The monomer–dimer gas on the fluorite net with two types of bond

The infinite fluorite net has sites A, B and C in each cell (r₁,r₂,r₃). With a bare letter meaning cell 0, the bonds of type 1 are the translates of A–B, A–B(−1,0,0), A–B(0,−1,0), B–C, B–C(−1,0,0) and B–C(0,−1,0); those of type 2 are the translates of A–B(0,0,−1) and B–C(0,0,−1). Dimers cover bonds, no two sharing a site, with activity z on type 1 and 2z on type 2, where z = 1/2. Bound the pressure p = lim (ln Z)/N per site.

Bounds are rounded outwards (lower ones down, upper ones up). Gaps and percentages come from the printed numbers.

By Heilmann–Lieb the matching polynomial's roots are real, with squares x ≤ 4×9 = 36, as a path continues along bonds of total weight at most 9. So p is the mean of g(x) = ½ ln(1 + (1/2)x), whose derivatives alternate in sign. By Godsil, ⟨xᵏ⟩ counts closed walks of length 2k on the tree of self-avoiding paths, each outward step weighted by its activity over z.

From A or C, the paths of 1, 2, … steps weigh 5, 43, 156, 1320, 4560, and the closed walks of 2, 4, … steps 5, 5² + 3×9 + 2×8 = 68, 5³ + 2×5×43 + 3×9² + 2×8² + 156 = 1082, then 18764 and 343100.
From B, the paths of 1, 2, … steps weigh 10, 36, 312, 1068, 9120, and the closed walks of 2, 4, … steps 10, 10² + 6×4 + 2×2×3 = 136, 10³ + 2×10×36 + 6×4² + 2×2×3² + 312 = 2164, then 37528 and 686200.
With six rings of 4 bonds per cell, of total weight 15, the mean first departs from that on the tree of all non-reversing paths at k = 4: 75176/3 − 8×15/3 = 75056/3.

For k = 0, 1, …, the moments mₖ = ⟨xᵏ⟩ begin 1, 20/3, 272/3, 4328/3, 75056/3, 1372400/3, 26006000/3, 505601984/3. The means of (36 − x)xᵏ begin 88/3, 448/3, 5464/3, 80752/3, 1329616/3, 23400400/3.

A Gauss, Radau or Lobatto rule replaces the spectrum by a few weighted nodes with the same moments up to order K, fixing none, one or both ends of x's range as nodes. The others are the roots of a polynomial that is orthogonal under the weight which vanishes at those ends. The rule integrates a Hermite interpolant of g, whose remainder has one sign, so rules with a node at 0 give lower bounds and the others upper bounds.
K = 1: Lobatto gives (22/27) g(0) + (5/27) g(36), so p ≥ 0.272.
   Gauss gives g(20/3), so p ≤ 0.734.
K = 2: Radau gives (26/51) g(0) + (25/51) g(68/5), so p ≥ 0.503.
   Radau gives (242/255) g(56/11) + (13/255) g(36) ≈ 0.601 + 0.075, so p ≤ 0.676.
K = 3: Lobatto gives 0.4747 g(0) + 0.5144 g(683/56) + 0.01092 g(36) ≈ 0 + 0.504 + 0.016, so p ≥ 0.520.
   Gauss, from the roots of 52x² − 943x + 1572, gives 0.6665 g(1.857) + 0.3335 g(16.28) ≈ 0.219 + 0.369, so p ≤ 0.588.
K = 4: Radau, from the roots of 131x² − 3374x + 17538, gives 0.39469 g(0) + 0.40246 g(7.224) + 0.20285 g(18.53) ≈ 0 + 0.3076 + 0.2362, so p ≥ 0.543.
   Radau, from the roots of 1459x² − 24262x + 32925, gives 0.6258 g(1.491) + 0.3709 g(15.14) + 0.003295 g(36) ≈ 0.1743 + 0.3984 + 0.0049, so p ≤ 0.578.
K = 5: Lobatto, from the roots of 6585x² − 160874x + 775142, gives 0.3837 g(0) + 0.38595 g(6.6029) + 0.2297 g(17.83) + 0.0006448 g(36) ≈ 0 + 0.2815 + 0.2635 + 0.0009, so p ≥ 0.545.
   Gauss, from the roots of 10383x³ − 307942x² + 2124874x − 1224960, gives 0.49579 g(0.6334) + 0.34986 g(9.578) + 0.15435 g(19.45) ≈ 0.0682 + 0.3072 + 0.1831, so p ≤ 0.559.
K = 6: Radau, from the roots of 51040x³ − 1930011x² + 21166174x − 61748498, gives 0.356197 g(0) + 0.291266 g(4.6386) + 0.246541 g(12.801) + 0.105996 g(20.374) ≈ 0 + 0.1747 + 0.2467 + 0.1280, so p ≥ 0.5494.
   Radau, from the roots of 6691955x³ − 189199992x² + 1215319286x − 580261750, gives 0.4753 g(0.5185) + 0.3482 g(8.842) + 0.1763 g(18.91) + 0.0001996 g(36) ≈ 0.0548 + 0.2943 + 0.2069 + 0.0003, so p ≤ 0.5563.

Gaps are relative to the last row's midpoint, p ≈ 0.551, and K = 9 is skipped.
K | p ≥ | p ≤ | gap/p
6 | 0.5494 | 0.5563 | 1.3%
7 | 0.5497 | 0.5522 | 0.45%
8 | 0.5503 | 0.5517 | 0.25%
10 | 0.55050 | 0.55078 | 0.051%
11 | 0.550518 | 0.550606 | 0.016%
These rules and 11 exact moments took 2 s. The Mayer series begins 5/3 − 17/3 + 541/18 − 4691/24 ≈ −169.4, with growing terms. Over a range of z, K = 8 gives:
z | p ≥ | p ≤
1/8 | 0.251516 | 0.251528
1/4 | 0.38502 | 0.38520
1/2 | 0.5503 | 0.5517
1 | 0.7403 | 0.7469
2 | 0.946 | 0.969
5 | 1.234 | 1.302

The covered share of the sites is ρ = ⟨zx/(1 + zx)⟩. Its derivatives in x alternate too, and the rules without the top node are Padé approximants. These are the first few.
ρ ≤ 20z/(3 + 20z) ≤ 0.7693
ρ ≥ 100z/(15 + 204z) ≥ 0.4273
ρ ≤ (1040z + 4716z²)/(156 + 2829z + 4716z²) ≤ 0.6180
ρ ≥ (2620z + 31848z²)/(393 + 10122z + 52614z²) ≥ 0.4982
ρ ≤ (207660z + 3334664z² + 3674880z³)/(31149 + 923826z + 6374622z² + 3674880z³) ≤ 0.5487
K = 11 gives 0.51731 ≤ ρ ≤ 0.51790. The Bethe approximation, which ignores rings, gives p ≈ 0.55023, and that lies 0.052% of p below the lower bound.